Concavity between exact solutions for a hindered plane rotor

(a) A plane rotor has H = −d²/dθ² + V with V = −1/2 − 4 cos θ − (1/2) cos 2θ, on 2π-periodic functions and in units of its rotational constant. E₀ is its lowest energy among states odd in θ. Enclose E₀ using nearby potentials whose lowest states are known in closed form.
(b) As in (a), with V = −9/2 − 12 cos θ − (9/2) cos 2θ.

Bounds, including those on roots, are rounded outwards (lower ones down, upper ones up). Gaps and percentages come from the rounded numbers as printed.

(a) Writing ψ = f(θ) sin θ turns H into −∇² + V on f, where ∇²f = f″ + 2f′ cot θ, with weight sin²θ, and V gains the constant 1. With c = cos θ ∈ [−1, 1] and the constant 1 included, V = −c² − 4c + 1.

Let λ be the coefficient of c in V, here −4. The lowest level E(λ) is a minimum of linear functions, so it is concave. With φ = e^c,
  Hφ = [(λ + 3)c]φ
  H(cφ) = [(λ + 5)c² + 3c − 2]φ
  H(c²φ) = [(λ + 7)c³ + 8c² − 4c − 2]φ
At λ = −2N − 3, H keeps polynomials of degree N in c, times φ. The N + 1 eigenfunctions so found have at most N nodes in 0 < θ < π, so they are the lowest.

N = 0, λ = −3: E = 0.

N = 1, λ = −5: the matrix [[0, −2], [−2, 3]] has the characteristic polynomial (E + 1)(E − 4), with lowest root −1.

N = 2, λ = −7: the matrix [[0, −2, −2], [−4, 3, −4], [0, −2, 8]] has the characteristic polynomial (E − 4)(E² − 7E − 20), with lowest root 7/2 − √129/2, between −2.179 and −2.1789.

The chord from N = 0 to 1 lies under the curve, so E₀ ≥ (1/2)(−1) ≥ −0.5. The chord from N = 2 to 1, continued, lies over it: E₀ ≤ (3/2)(−1) − (1/2)(−2.179) ≤ −0.4105.

A trial state does better. Take f = 1 + 4c/3 + 2c²/3, so that f′ = (−4c/3 − 4/3) sin θ. Averaging over the normalized measure, ⟨cⁿ⁺²⟩/⟨cⁿ⟩ = (n + 1)/(n + 4) and odd moments vanish, so ⟨c²⟩ = 1/4, ⟨c⁴⟩ = 1/8 and ⟨c⁶⟩ = 5/64. Then
  norm = ⟨4c⁴/9 + 16c³/9 + 28c²/9 + 8c/3 + 1⟩ = 1/18 + 7/9 + 1 = 11/6
  kinetic = ⟨−16c⁴/9 − 32c³/9 + 32c/9 + 16/9⟩ = −2/9 + 16/9 = 14/9
  potential = ⟨−4c⁶/9 − 32c⁵/9 − 88c⁴/9 − 40c³/3 − 77c²/9 − 4c/3 + 1⟩ = −5/144 − 11/9 − 77/36 + 1 = −115/48
and E₀ ≤ (14/9 − 115/48)/(11/6) = −11/24 < −0.4583.

So −0.5000 ≤ E₀ ≤ −0.4583, a gap of 0.92% of the height above the bottom of the well (4.53). Numerically (uncertified) E₀ ≈ −0.47033. On the same scale the lower bound misses it by 0.65%, and the upper bounds −0.4105 and −0.4583 by 1.3% and 0.27%.

(b) With c = cos θ ∈ [−1, 1] and the constant 1 included, V = −9c² − 12c + 1.

Let λ be the coefficient of c in V, here −12. With φ = e^(3c),
  Hφ = [(λ + 9)c − 8]φ
  H(cφ) = [(λ + 15)c² − 5c − 6]φ
  H(c²φ) = [(λ + 21)c³ − 12c − 2]φ
At λ = −6N − 9, H keeps polynomials of degree N in c, times φ.

N = 0, λ = −9: E = −8.

N = 1, λ = −15: the matrix [[−8, −6], [−6, −5]] has the characteristic polynomial E² + 13E + 4, with lowest root −13/2 − 3√17/2, between −12.6847 and −12.6846.

N = 2, λ = −21: the matrix [[−8, −6, −2], [−12, −5, −12], [0, −6, 0]] has the characteristic polynomial E³ + 13E² − 104E − 432, with lowest root between −17.5274 and −17.5273.

The chord from N = 0 to 1 lies under the curve, so E₀ ≥ (1/2)(−8) + (1/2)(−12.6847) ≥ −10.3424. The chord from N = 2 to 1, continued, lies over it: E₀ ≤ (3/2)(−12.6846) − (1/2)(−17.5274) ≤ −10.2632.

A rough trial state does no better. Take f = 1 + 7c + 8c², so that f′ = (−16c − 7) sin θ. Averaging over the normalized measure, ⟨cⁿ⁺²⟩/⟨cⁿ⟩ = (n + 1)/(n + 4) and odd moments vanish, so ⟨c²⟩ = 1/4, ⟨c⁴⟩ = 1/8 and ⟨c⁶⟩ = 5/64. Then
  norm = ⟨64c⁴ + 112c³ + 65c² + 14c + 1⟩ = 8 + 65/4 + 1 = 101/4
  kinetic = ⟨−256c⁴ − 224c³ + 207c² + 224c + 49⟩ = −32 + 207/4 + 49 = 275/4
  potential = ⟨−576c⁶ − 1776c⁵ − 1865c⁴ − 794c³ − 112c² + 2c + 1⟩ = −45 − 1865/8 − 28 + 1 = −2441/8
and E₀ ≤ (275/4 − 2441/8)/(101/4) = −1891/202 < −9.3613.

So −10.3424 ≤ E₀ ≤ −10.2632, a gap of 0.74% of the height above the bottom of the well (10.7). Numerically (uncertified) E₀ ≈ −10.31776. On the same scale the lower bound misses it by 0.23%, and the upper bounds −10.2632 and −9.3613 by 0.51% and 8.9%.